A spin-3 Bose gas with collision energies 8, 9, 0, 2: bounds for all particle numbers

N bosons of spin f = 3 share one spatial mode, so each has 7 states. With n_F the number of pairs of total spin F = 0, 2, 4, 6,
H = 8 n₀ + 9 n₂ + 2 n₆.
Bound the ground-state energy E_N for every N, and the energy per pair e = lim 2E_N/N².

After allowing for any numerical error, bounds are rounded outwards (lower ones down, upper ones up).

The energy per pair is linear in the fractions x_F of pairs with each F, and any condensate bounds it from above. In one Zeeman state the x_F are squared Clebsch–Gordan coefficients, and the energies are about 2 for |3⟩, 1.091 for |2⟩, 3.481 for |1⟩ and 3.723 for |0⟩. The lowest has x = (0, 0, 5/11, 6/11) and the energy 12/11. Among all superpositions of two Zeeman states, the following have the two lowest interior minima. The state √p |3⟩ + √(1 − p) |0⟩ has 2 p² + (860/231) (1 − p)² + (8/11) p(1 − p), which is 9292/6347 ≤ 1.464 at p = 388/577. The state √p |3⟩ + √(1 − p) |1⟩ has 2 p² + (268/77) (1 − p)² + (20/11) p(1 − p), which is 866/517 ≤ 1.676 at p = 33/47. A search over all 7 amplitudes finds nothing below the best of these, so e ≤ 1.091, with x ≈ (0, 0, 0.455, 0.545).

For k = 1, …, 6, the rank-k multipole's square, N + 2 Σ R_k(F) n_F with the 6j symbol R_k(F) = 7{3 3 F; 3 3 k}, isn't negative. So G_k = Σ R_k(F) x_F ≥ −1/(N − 1), which tends to 0. Minimizing over the x_F under such conditions bounds e from below. Start from e ≥ 0 at x₄ = 1, and each time impose the violated one that gains most.
1. G₂ = (60 x₀ + 19 x₂ − 30 x₄ + 25 x₆)/60 is −0.5 there. Imposing G₂ ≥ 0 gives e ≥ 1.090, at x₄ = 5/11 and x₆ = 6/11. In its place, G₁ (which was −0.17) would give 0.363.
All 6 now hold. As Σ x_F = 1,
8 x₀ + 9 x₂ + 2 x₆ = 12/11 + (24/11) G₂ + (52/11) x₀ + (397/55) x₂,
so for every N, (12/11) N(N − 1) − (24/11) N ≤ 2E_N ≤ (12/11) N(N − 1).

The two sides meet: e = 12/11, against a mean of 79/28 over all pair states. So the condensate |2⟩ is a global minimum, and any other also has G₂ = x₀ = x₂ = 0. Unrounded, the best condensate has G₁ ≈ 0.33, G₂ = 0, G₃ ≈ 0.17, G₄ ≈ 0.25, G₅ ≈ 0.12, G₆ ≈ 0.021.

At finite N, the bounds on E_N are:
N | ≥ (same certificate) | ≥ (linear program at this N) | ≤ (diagonalization) | ≤ (condensate)
8 | 21.8 | 21.8 | 26.2 | 30.6
9 | 29.4 | 29.4 | 34.4 | 39.3
12 | 58.9 | 58.9 | 65.5 | 72.0
16 | 113.4 | 113.4 | 122.2 | 131.0
24 | 274.9 | 274.9 | 288.1 | 301.1